Particular solutions in a convex quadrilateral

The vertices are A(0, 0), B(6, 1), C(4, 2) and D(1, 2), anticlockwise. Enclose the lowest eigenvalues of the continuum −∇² with hard walls.

Bounds are rounded outwards (lower ones down, upper ones up), and the relative error ε is rounded up.

In polar coordinates about a corner, with θ = 0 on the next side and continuous across the polygon, write [ν] = J_ν(2.13r) sin νθ. If ν is a multiple of 180°/angle, this vanishes on both adjacent sides. The sum u of the terms below solves −∇²u = 2.13²u exactly, and is fitted to be small on the walls. Every fit starts from an accurate finite-element estimate of the level.

corner | angle | terms | r, θ at (2, 1.2) | value there
A | 53.97° | 0.03[3.335] | 2.332, 21.5° | 0.0116
B | 36.03° | 0.03[4.996] | 4.005, 23.7° | 0.0015
C | 153.43° | 0.53[1.173] + 0.3[2.346] + 0.2[3.519] + 0.2[4.693] + 0.07[5.866] | 2.154, 21.8° | 0.1648
D | 116.57° | 1.55[1.544] − 0.63[3.088] + 0.5[4.633] − 0.04[6.177] | 1.281, 77.9° | 0.8202

side | u at its midpoint, corner by corner | proved bound on its size along the side
AB | 0.090 − 0.101 = −0.011 | 0.028
BC | 0.0023 − 0.0133 = −0.0110 | 0.013
CD | −0.0003 + 0.0057 = 0.0054 | 0.0075
DA | −0.003 + 0.001 = −0.002 | 0.021

On the disc of radius 0.8 about (2, 1.2), the angular mean of u is 0.998 J₀(2.13r), whose square integrates to 0.998²π×0.8²(J₀² + J₁²), with J₀ = 0.396 and J₁ = 0.578 at the rim. So ‖u‖ ≥ 0.991. Then ε = (wall maximum)√area/‖u‖ ≤ 0.028√7/0.991 ≤ 0.075, and Moler–Payne puts a level between 2.13²/(1 ± ε), in [4.22, 4.91]. It is λ₁, since finite elements prove λ₂ ≥ 6.62. Longer sums, with the wavenumber refitted, give:

terms | relative error ε | lower | upper | time
16 | 0.0083 | 4.530 | 4.606 | 0.2 s
24 | 0.0012 | 4.562 | 4.574 | 0.3 s
32 | 0.00014 | 4.5669 | 4.5683 | 0.3 s
40 | 1.7×10⁻⁵ | 4.56752 | 4.56768 | 0.4 s
48 | 5.9×10⁻⁶ | 4.567572 | 4.567627 | 0.5 s

With one corner left out and all 32 terms placed at the others, ε is 0.038 without D (ν = 1.544), 0.021 without C (ν = 1.173), 9.1×10⁻⁵ without B (ν = 4.996) and 5.4×10⁻⁵ without A (ν = 3.335).

Higher levels are enclosed in the same way, and numbered by finite-element bounds on their neighbours.

level | the one before ≤ | the next ≥ | ε, 48 terms | enclosure
2 | 4.57 | 9.41 | 1.6×10⁻⁵ | 6.66685 to 6.66707
3 | 6.67 | 12.8 | 8.0×10⁻⁵ | 9.4890 to 9.4906
4 | 9.49 | 15.1 | 0.00012 | 12.9696 to 12.9728